Bottom of the lowest band, from local energies, in a base-centred orthorhombic lattice with space group C222

A particle in the infinite continuum has H = −∇² + V, where

V = 0.2 C₁ + 0.2 C₂ − 0.4 C₃
C₁ = cos z
C₂ = cos x cos y
C₃ = sin x sin y sin z

The coordinates are the phases bᵢ·r of the conventional cell's reciprocal basis, so ∇² = ∂x² + 0.75∂y² + 1.25∂z², with energies in units of ħ²b₁²/2m. Reciprocal vectors G = (h, j, l) have integer entries with h + j even, and |G|² = h² + 0.75j² + 1.25l². Bound the least energy E₀, which is measured from V's mean.

Bounds are rounded outwards (lower ones down, upper ones up). Percentages come from the printed numbers.

Term by term V ≥ −(0.2×1 + 0.2×1 + 0.4×1) = −0.8, and subdividing the cell proves V ≥ v = −0.448. To improve on E₀ ≥ −0.448, write H = (∇ + ∇S)†·(∇ + ∇S) + ε, with S real and periodic. Here ε = V + ∇²S − |∇S|² is the local energy of exp(−S). The first term is nonnegative and annihilates exp(−S), so min ε ≤ E₀ ≤ max ε (Barta).

Build S from C₁, C₂ and C₃. Each symmetrized wave C below has −∇²C = tC, so its coefficient in ∇Cᵢ·∇Cⱼ is that in CᵢCⱼ times (tᵢ + tⱼ − t)/2.

wave | t | size at most
C₁ | 1.25 | 1
C₂ | 1.75 | 1
C₃ | 3 | 1
C₄ = cos x cos y cos z | 3 | 1
C₅ = cos 2y | 3 | 1
C₆ = cos 2x | 4 | 1
C₇ = cos 2z | 5 | 1
C₈ = sin x sin y sin 2z | 6.75 | 1
C₉ = cos 2x cos 2y | 7 | 1
C₁₀ = cos 2y cos 2z | 8 | 1
C₁₁ = sin 2x sin 2y sin z | 8.25 | 1
C₁₂ = cos 2x cos 2z | 9 | 1
C₁₃ = cos 2x cos 2y cos 2z | 12 | 1

C₁² = 1/2 + (1/2) C₇, so |∇C₁|² = 5/8 − (5/8) C₇
C₁C₂ = C₄, so ∇C₁·∇C₂ = 0
C₁C₃ = (1/2) C₈, so ∇C₁·∇C₃ = −(5/8) C₈
C₂² = 1/4 + (1/4) C₅ + (1/4) C₆ + (1/4) C₉, so |∇C₂|² = 7/16 + (1/16) C₅ − (1/16) C₆ − (7/16) C₉
C₂C₃ = (1/4) C₁₁, so ∇C₂·∇C₃ = −(7/16) C₁₁
C₃² = 1/8 − (1/8) C₅ − (1/8) C₆ − (1/8) C₇ + (1/8) C₉ + (1/8) C₁₀ + (1/8) C₁₂ − (1/8) C₁₃, so |∇C₃|² = 3/8 − (3/16) C₅ − (1/8) C₆ − (1/16) C₇ − (1/16) C₉ − (1/8) C₁₀ − (3/16) C₁₂ + (3/8) C₁₃

For S = s₁C₁ + s₂C₂ + s₃C₃, ε has mean −0.625 s₁² − 0.4375 s₂² − 0.375 s₃², and its terms include C₁ times 0.2 − 1.25 s₁, C₂ times 0.2 − 1.75 s₂ and C₃ times −0.4 − 3 s₃.

The coefficients 0.16, 4/35 and −2/15 would make ∇²S cancel V. Tuned for a term-by-term estimate, S = 0.16 C₁ + 0.11 C₂ − 0.13 C₃ gives
ε = −0.02763125 + 0.0075 C₂ − 0.01 C₃ + 0.0024125 C₅ + 0.00286875 C₆ + 0.01705625 C₇ − 0.026 C₈ + 0.00635 C₉ + 0.0021125 C₁₀ − 0.0125125 C₁₁ + 0.00316875 C₁₂ − 0.0063375 C₁₃.
The waves add up to at most 0.09632 in size, so E₀ ≥ −0.1240.

Tuned for the true minimum, S = 0.15 C₁ + 0.11 C₂ − 0.13 C₃ gives
ε = −0.02569375 + 0.0125 C₁ + 0.0075 C₂ − 0.01 C₃ + 0.0024125 C₅ + 0.00286875 C₆ + 0.01511875 C₇ − 0.024375 C₈ + 0.00635 C₉ + 0.0021125 C₁₀ − 0.0125125 C₁₁ + 0.00316875 C₁₂ − 0.0063375 C₁₃.
At (0, π/2, π/2), ε ≈ −0.0541, and subdivision proves −0.0608 ≤ ε ≤ 0.021 everywhere.

Since min ε is concave in S, it can be maximized numerically, and then proved by subdivision. The listed waves join S in order of their terms' sizes in the last ε above. The shortfall is measured from the upper end of −0.0280569 ≤ E₀ ≤ −0.0280568, which Ritz's method and a Schur complement give in 571 fully symmetric functions (the ground state is positive, so it has that symmetry).

waves in S | rounded coefficients of C₁, C₂, C₃ | E₀ ≥ | relative shortfall | time
C₁, C₂ and C₃ | 0.14, 0.11, −0.13 | −0.0580 | 107% | 0.1 s
+ C₇, C₈ | 0.16, 0.11, −0.13 | −0.0408 | 45% | 0.2 s
+ C₉, C₁₁, C₁₃ | 0.16, 0.11, −0.13 | −0.0335 | 19% | 0.7 s
+ C₄, C₅, C₆, C₁₀, C₁₂ | 0.16, 0.11, −0.13 | −0.0303 | 8.0% | 1.2 s
+ 13 more from the previous row's ε | 0.16, 0.11, −0.13 | −0.02875 | 2.5% | 0.8 s

Second-order perturbation theory gives −0.2²×(1/2)/1.25 − 0.2²×(1/4)/1.75 − 0.4²×(1/8)/3 ≈ −0.02838, which is provably too low, by about 1.2% of |E₀|.

Scale V by λ, and compare the first row's bound and relative shortfall with those of the Schur complement on the 6 functions of least t, which lowers λV among the rest to a floor proved afresh for each λ. Barta's bounds use the unrounded coefficients.

λ | E₀ at most | floor of λV | rounded coefficients in S | Barta | Schur
0.25 | −0.0017725106 | −0.112 | 0.040, 0.028, −0.033 | −0.00395 (123%) | −0.0017725148 (0.00024%)
1 | −0.0280568 | −0.448 | 0.14, 0.11, −0.13 | −0.0580 (107%) | −0.0280610 (0.015%)
4 | −0.3933 | −1.79 | 0.36, 0.35, −0.41 | −0.598 (52%) | −0.3965 (0.81%)
16 | −3.42 | −7.16 | 0.76, 0.84, −1.1 | −3.99 (17%) | −4.48 (31%)

Barta's bound is the higher only at λ = 16.